A Delsarte–Yudin test of the axes through the vectors with 3 nonzero entries ±1 in 5 dimensions as a ground state of 1/r⁴ on ℝP⁴

N = 40 undirected axes in ℝ⁵ act as classical particles. Two at an angle θ have the distance r = sin θ. The energy E sums 1/r⁴ over all 780 pairs, and E₀ is its minimum. The candidate is the axes through the vectors in ℝ⁵ with 3 entries ±1 and any others 0, normalized.

Bounds are rounded outwards (lower ones down, upper ones up). Unlike other decimals, differences from a bound (also as percentages) use its printed value.

A vector that shares j nonzero positions with a given one, i of them with the opposite sign, can be chosen in C(3, j) C(j, i) C(2, 3 − j) 2^(3 − j) ways, and the inner product is (j − 2i)/3. Opposite points share an axis, so the counts at ± each inner product are added and halved.

With t = cos²θ, a pair has f(t) = 1/(1 − t)². The zonal polynomials of ℝP⁴ are P₁ = (5t − 1)/4, P₂ = (21t² − 14t + 1)/8, P₃ = (429t³ − 495t² + 135t − 5)/64, P₄ = (2431t⁴ − 4004t³ + 2002t² − 308t + 7)/128, … Decimals are calculated from unrounded values, and then rounded.
t | partners n | f | P₁ | P₂ | P₃ | P₄
0 | 12 | 1 | −1/4 | 1/8 | −5/64 | 7/128
1/9 | 15 | 81/64 | −1/9 | −1/27 | 17/243 | −391/6561
4/9 | 12 | 81/25 | 11/36 | −29/216 | −1243/15552 | 58423/839808
So E/N = ½ Σ n f = 111783/3200. The candidate's structure factors S_k = 1 + Σ n P_k are S₁ = 0, S₂ = 1/3, S₃ = 11/72, S₄ = 18629/11664, so it's a 1-design. Any configuration's S_k are sums of squares, and for h = Σ c_k P_k,
2E/N = 40c₀ − h(1) + Σ n (f − h) + Σ_(k≥1) c_k S_k.
A bound needs h ≤ f and c₁, c₂, … ≥ 0.

Interpolating f at its own 0, 1/9, 1/9, 4/9, 4/9 gives Newton coefficients 1, 153/64, 1053/256, 73629/6400, 898857/32000, and h = 353053/154000 + 8.7393 P₁ + 10.131 P₂ + 5.8246 P₃ + (898857/607750) P₄. It proves E₀/N ≥ 31.61, and misses the candidate by (c₂S₂ + c₃S₃ + c₄S₄)/2 ≈ 3.3.

In an ideal 3-design, the 39 partners would have Σt = 7, Σt² = 17/7, Σt³ = 19/21. Gauss quadrature puts them at the roots of 105t² − 42t + 1, that is at 0.0254, 0.3746, with weights 21.79, 17.21. Let h touch f nearby. The divided differences of f at 1/20, 1/20, 3/8, 3/8 are
order 0: 400/361, 400/361, 64/25, 64/25
order 1: 16000/6859, 8064/1805, 1024/125
order 2: 45056/6859, 103424/9025
order 3: 516096/34295
Newton's products expand as
t − 1/20 = 3/20 + (4/5) P₁
(t − 1/20)² = 191/2800 + (34/75) P₁ + (8/21) P₂
(t − 1/20)²(t − 3/8) = 4693/336000 + (587/4125) P₁ + (353/1365) P₂ + (64/429) P₃
So h = 2.1162 + 6.9855 P₁ + 6.3942 P₂ + 2.245 P₃. The slack f − h = (1024/34295)(t − 1/20)²(t − 3/8)²(599 − 504t)/(1 − t)² is nonnegative on [0, 1). Hence E₀/N ≥ (40c₀ − h(1))/2 ≈ (40 × 2.1162 − 160112/9025)/2, and
33.45 ≤ E₀/N ≤ 34.94.

These bounds differ by 1.49, which is 4.3% of the upper bound. Of the slack, 2.6% comes from t = 0, 2.7% from t = 1/9, 11.0% from t = 4/9, 72.1% from S₂ and 11.6% from S₃. The candidate is not a ground state: numerical descent reaches a verified E/N ≤ 33.62, which is below the candidate's E/N by 1.31, or 88% of the gap. So 33.45 ≤ E₀/N ≤ 33.62.

Lower degrees give 28.9 (degree 1, contacts at 0.179) and 33.0 (degree 2, contacts at 0, 0.347).